Handy–Bessis bounds for the well cosh 4x + 0.5 cosh 3x + 8 cosh x

A particle on the whole line has H = ½p² + V, with V = cosh 4x + 0.5 cosh 3x + 8 cosh x and ħ = m = 1. Bound the lowest level, E₀.

Bounds, including derived ones, are rounded outwards (lower ones down, upper ones up). Widths and widening factors come from the printed numbers.

In z = eˣ the potential is 0.5z⁴ + 0.25z³ + 4z + 4z⁻¹ + 0.25z⁻³ + 0.5z⁻⁴, and a prime is d/dx = z d/dz. The lowest state has no node, so μₜ = ∫zᵗψ dx are the moments of a positive measure. For a test function h, (H − E)h = R with
  R = −0.5h″ + (0.5z⁴ + 0.25z³ + 4z + 4z⁻¹ + 0.25z⁻³ + 0.5z⁻⁴ − E)h.
At E = E₀, ∫Rψ dx = 0. Taking h = zᵗ for any integer t gives
  0.5μₜ₊₄ + 0.25μₜ₊₃ + 4μₜ₊₁ − [0.5t² + E]μₜ + 4μₜ₋₁ + 0.25μₜ₋₃ + 0.5μₜ₋₄ = 0
With μ₀ = 1 and μ₋ₜ = μₜ, in terms of E, μ₁, μ₂ and μ₃,
  μ₄ = E − 8μ₁ − 0.5μ₃
  μ₅ = −8 − 0.5E + 5μ₁ + 2Eμ₁ − 8.5μ₂ − 0.75μ₃
  μ₆ = 4 + 0.25E − 11μ₁ − Eμ₁ + 7.25μ₂ + 2Eμ₂ − 7.625μ₃
  μ₇ = (−40 − 130E + 1096μ₁ + 8Eμ₁ − 186μ₂ − 16Eμ₂ + 269μ₃ + 32Eμ₃)/16
  μ₈ = (2056 + 770E + 64E² − 6488μ₁ − 1032Eμ₁ + 2362μ₂ + 16Eμ₂ − 589μ₃ − 64Eμ₃)/32

Their Hankel matrix must be positive, also when weighted by z. Where that fails, some h has R > 0, which the integral above forbids at E₀. At E = 11,
  h = z² − 6z + 11.26 − 6z⁻¹ + z⁻²
  h″ = 4z² − 6z − 6z⁻¹ + 4z⁻²
  R = 0.5z⁶ − 2.75z⁵ + 4.13z⁴ + 3.815z³ − 38z² + 118.29z − 171.86 + 118.29z⁻¹ − 38z⁻² + 3.815z⁻³ + 4.13z⁻⁴ − 2.75z⁻⁵ + 0.5z⁻⁶
R is positive for z > 0, with minimum 0.11 at z ≈ 1.00. As h > 0 too, the local energy E + R/h exceeds E, and E₀ > 11 (Barta).
At E = 12.3,
  h = z⁴ − 12z³ + 58.6z² − 147.6z + 201.852 − 147.6z⁻¹ + 58.6z⁻² − 12z⁻³ + z⁻⁴
  h″ = 16z⁴ − 108z³ + 234.4z² − 147.6z − 147.6z⁻¹ + 234.4z⁻² − 108z⁻³ + 16z⁻⁴
  R = 0.5z⁸ − 5.75z⁷ + 26.3z⁶ − 55.15z⁵ − 4.274z⁴ + 416.663z³ − 1483.98z² + 2939.988z − 3668.5796 + 2939.988z⁻¹ − 1483.98z⁻² + 416.663z⁻³ − 4.274z⁻⁴ − 55.15z⁻⁵ + 26.3z⁻⁶ − 5.75z⁻⁷ + 0.5z⁻⁸
R is positive for z > 0, with minimum 0.014 at z ≈ 1.00. Also h > 0, so E₀ > 12.3.
At E = 13.4,
  h = z³ − 8.5z² + 27.4z − 40.54 + 27.4z⁻¹ − 8.5z⁻² + z⁻³
  h″ = 9z³ − 34z² + 27.4z + 27.4z⁻¹ − 34z⁻² + 9z⁻³
  R = 0.5z⁷ − 4z⁶ + 11.575z⁵ − 9.42z⁴ − 48.335z³ + 247.1z² − 578.645z + 762.936 − 578.645z⁻¹ + 247.1z⁻² − 48.335z⁻³ − 9.42z⁻⁴ + 11.575z⁻⁵ − 4z⁻⁶ + 0.5z⁻⁷
R is positive for z > 0, with minimum 0.074 at z ≈ 0.685 and 1.46. Here h changes sign at z ≈ 0.479 and 2.09. Kept only where h < 0, so that hR < 0, the test function is a trial state of energy below E, so E₀ < 13.4.
At E = 12.53,
  h = z⁵ − 15z⁴ + 96.3z³ − 342.2z² + 727.73z − 939.186 + 727.73z⁻¹ − 342.2z⁻² + 96.3z⁻³ − 15z⁻⁴ + z⁻⁵
  h″ = 25z⁵ − 240z⁴ + 866.7z³ − 1368.8z² + 727.73z + 727.73z⁻¹ − 1368.8z⁻² + 866.7z⁻³ − 240z⁻⁴ + 25z⁻⁵
  R = 0.5z⁹ − 7.25z⁸ + 44.4z⁷ − 143.025z⁶ + 193.285z⁵ + 409.4895z⁴ − 2939.7205z³ + 8279.3685z² − 14648.5159z + 17622.99058 − 14648.5159z⁻¹ + 8279.3685z⁻² − 2939.7205z⁻³ + 409.4895z⁻⁴ + 193.285z⁻⁵ − 143.025z⁻⁶ + 44.4z⁻⁷ − 7.25z⁻⁸ + 0.5z⁻⁹
R is positive for z > 0, with minimum 0.012 at z ≈ 0.769 and 1.30. Here h changes sign at z ≈ 0.383 and 2.61, so E₀ < 12.53.
The table has the best bounds found as more moments are used, each with an exactly checked h. Diagonalization guides the search for E. The interval's width is relative to the first excitation energy, E₁ − E₀ ≈ 6.52.

moments | matrix size | E₀ | width | seconds
z⁻⁴ to z⁴ | 5 | ≥ 9.4 | — | 0.03
z⁻⁵ to z⁵ | 6 | ≥ 9.4 | — | 0.03
z⁻⁶ to z⁶ | 7 | ≥ 11.5 | — | 0.04
z⁻⁷ to z⁷ | 8 | [11.5, 13.1] | 0.25 | 0.04
z⁻⁸ to z⁸ | 9 | [12.35, 13.1] | 0.12 | 0.05
z⁻¹⁰ to z¹⁰ | 11 | [12.478, 12.518] | 0.0061 | 0.07
z⁻¹² to z¹² | 13 | [12.48422, 12.4854] | 1.8×10⁻⁴ | 0.1
z⁻¹⁴ to z¹⁴ | 15 | [12.484362, 12.484414] | 8.0×10⁻⁶ | 0.1
z⁻¹⁶ to z¹⁶ | 17 | [12.4843753, 12.484383] | 1.2×10⁻⁶ | 0.2

With moments from z⁻¹⁰ to z¹⁰: leaving out the matrix weighted by z widens the interval to [10.6, 14.2], by a factor of 90.

Let E* be the lowest level for V = cosh 4x + 0.25 cosh 3x + 8 cosh x. With test functions h,
  R = −0.5h″ + (0.5z⁴ + 0.125z³ + 4z + 4z⁻¹ + 0.125z⁻³ + 0.5z⁻⁴ − E)h
  0.5μₜ₊₄ + 0.125μₜ₊₃ + 4μₜ₊₁ − [0.5t² + E]μₜ + 4μₜ₋₁ + 0.125μₜ₋₃ + 0.5μₜ₋₄ = 0
  μ₄ = E − 8μ₁ − 0.25μ₃
  μ₅ = (−128 − 4E + 48μ₁ + 32Eμ₁ − 132μ₂ − 15μ₃)/16
  μ₆ = (128 + 4E − 576μ₁ − 32Eμ₁ + 324μ₂ + 128Eμ₂ − 497μ₃)/64
At E = 11.96,
  h = z⁴ − 12z³ + 58.7z² − 148.3z + 203.2 − 148.3z⁻¹ + 58.7z⁻² − 12z⁻³ + z⁻⁴
  h″ = 16z⁴ − 108z³ + 234.8z² − 148.3z − 148.3z⁻¹ + 234.8z⁻² − 108z⁻³ + 16z⁻⁴
  R = 0.5z⁸ − 5.875z⁷ + 27.85z⁶ − 62.8125z⁵ + 15.1025z⁴ + 387.57z³ − 1449.8395z² + 2896.8805z − 3618.672 + 2896.8805z⁻¹ − 1449.8395z⁻² + 387.57z⁻³ + 15.1025z⁻⁴ − 62.8125z⁻⁵ + 27.85z⁻⁶ − 5.875z⁻⁷ + 0.5z⁻⁸
R is positive for z > 0, with minimum 0.042 at z ≈ 0.539 and 1.85. Also h > 0, so E* > 11.96.
At E = 12.17,
  h = z⁵ − 16z⁴ + 108.3z³ − 400.9z² + 876.2z − 1142.814 + 876.2z⁻¹ − 400.9z⁻² + 108.3z⁻³ − 16z⁻⁴ + z⁻⁵
  h″ = 25z⁵ − 256z⁴ + 974.7z³ − 1603.6z² + 876.2z + 876.2z⁻¹ − 1603.6z⁻² + 974.7z⁻³ − 256z⁻⁴ + 25z⁻⁵
  R = 0.5z⁹ − 7.875z⁸ + 52.15z⁷ − 182.9125z⁶ + 299.3175z⁵ + 298.038z⁴ − 3177.71275z³ + 9527.953z² − 17273.7725z + 20928.72138 − 17273.7725z⁻¹ + 9527.953z⁻² − 3177.71275z⁻³ + 298.038z⁻⁴ + 299.3175z⁻⁵ − 182.9125z⁻⁶ + 52.15z⁻⁷ − 7.875z⁻⁸ + 0.5z⁻⁹
R is positive for z > 0, with minimum 0.0085 at z ≈ 0.774 and 1.29. Here h changes sign at z ≈ 0.361 and 2.77, so E* < 12.17.
Moments from z⁻¹⁶ to z¹⁶ put E* in [12.1307758, 12.130783], and E* − E₀ in [−0.3536072, −0.3535923].